The hyperfine ground state of a trapped electron with 56 nuclei

A spin 1/2, S₁, has H = Σ A S₁·I (model values, MHz) with 8 × ²³Na (I = 3/2, A = 30), 12 × ²³Na (I = 3/2, A = 5), 12 × ³⁹K (I = 3/2, A = 3) and 24 × ¹⁹F (I = 1/2, A = 1). Bound the lowest energy E₀.

Bounds are rounded outwards (lower ones down, upper ones up), term by term in the sums for δ. Errors come from the printed bounds.

E₀ is at least the sum of the minima of H's parts, and for spins a ≤ b a dot product lies between −a(b+1) and ab. Nucleus by nucleus, E₀ ≥ −8×30×(1/2)×(3/2 + 1) − 12×5×(1/2)×(3/2 + 1) − 12×3×(1/2)×(3/2 + 1) − 24×1×(1/2)×(1/2 + 1) = −438.

Call the groups' total spins S₂ to S₅. A star of bonds has no sign problem, so by Perron–Frobenius the ground state has each at its largest size, K = 8×3/2 = 12 for S₂, 12×3/2 = 18 for S₃, 12×3/2 = 18 for S₄ and 24×1/2 = 12 for S₅. Lieb–Mattis gives its total spin, S = |12 + 18 + 18 + 12 − 1/2| = 119/2. The collinear state gives E₀ ≤ −(1/2)×(30×12 + 5×18 + 3×18 + 1×12) = −258, and group by group E₀ ≥ −30×(1/2)×(12 + 1) − 5×(1/2)×(18 + 1) − 3×(1/2)×(18 + 1) − 1×(1/2)×(12 + 1) = −277.5.

Slice the couplings into nested layers, each with one coupling to a sum of spins S(…):
  25 S₁·S₂ ≥ −25×(1/2)×(12 + 1) = −162.5
  2 S₁·S(2,3) ≥ −2×(1/2)×(30 + 1) = −31
  2 S₁·S(2,3,4) ≥ −2×(1/2)×(48 + 1) = −49
  S₁·S(2,3,4,5) ≥ −1×(1/2)×(60 + 1) = −30.5
So E₀ ≥ −273.

For spin 1/2 and A > 0 the ground state has every group up and the central spin down, mixed with single flip-flops. Its energy is −ΣAK/2 − δ, where the secular equation reads δ = Σ A²K/(2ΣAK + 2δ − A). Here 2ΣAK = 1032 and A²K = 30²×12 = 10800, 5²×18 = 450, 3²×18 = 162, 1²×12 = 12. The right side falls with δ, so upper and lower bounds alternate, starting from half the largest A:
  δ ≤ 15 gives δ ≥ 10800/1032 + 450/1057 + 162/1059 + 12/1061 ≥ 10.46 + 0.42 + 0.15 + 0.01 = 11.04
  δ ≥ 11.04 gives δ ≤ 10800/1024.08 + 450/1049.08 + 162/1051.08 + 12/1053.08 ≤ 10.55 + 0.43 + 0.16 + 0.02 = 11.16
  δ ≤ 11.16 gives δ ≥ 10800/1024.32 + 450/1049.32 + 162/1051.32 + 12/1053.32 ≥ 10.543 + 0.428 + 0.154 + 0.011 = 11.136
  δ ≥ 11.136 gives δ ≤ 10800/1024.272 + 450/1049.272 + 162/1051.272 + 12/1053.272 ≤ 10.545 + 0.429 + 0.155 + 0.012 = 11.141
So E₀ ≥ −(1032/4 + 11.141) = −269.141, and E₀ ≤ −269.136.

From above, couple spins of sizes a and b to c (a ⊗ b → c), step by step. In a coupled state Sᵢ acts as gᵢS(X) (projection theorem), with g = 1 at first. Joining X to Y adds the energy G times the product S(X)·S(Y), where G = Σ A gᵢgⱼ over the bonds between them:
  Align S(3,4,5) to 48: g = 1/4 for spin 12 and 3/8 for spin 18.
  S₁ with S₂, 1/2 ⊗ 12 → 23/2: product (143.75 − 0.75 − 156)/2 = −6.5, G = 30, energy −195; g scales by (0.75 − 6.5)/143.75 = −1/25 and 26/25.
  S(1,2) with S(3,4,5), 23/2 ⊗ 48 → 119/2: product (3599.75 − 143.75 − 2352)/2 = 552, G = 5×(−1/25)×(3/8) + 3×(−1/25)×(3/8) + 1×(−1/25)×(1/4) = −0.13, energy −71.76.
So E₀ ≤ −195 − 71.76 = −266.76, with S = 119/2.

Diagonalizing 5 states certifies −269.1384 ≤ E₀ ≤ −269.1383 MHz. Measured from the upper end, and relative to the 11.1383 that it gains below the collinear state, the errors are 1516% for nuclei, 75% for groups, 35% for layers, 0.024% for δ's lower bound on E₀ and 21% for the coupled state. At total Sᶻ = 119/2, ⟨Sᶻ⟩ ≈ −0.479 for S₁, 11.980 for S₂, 17.999 for S₃, 18.000 for S₄ and 12.000 for S₅.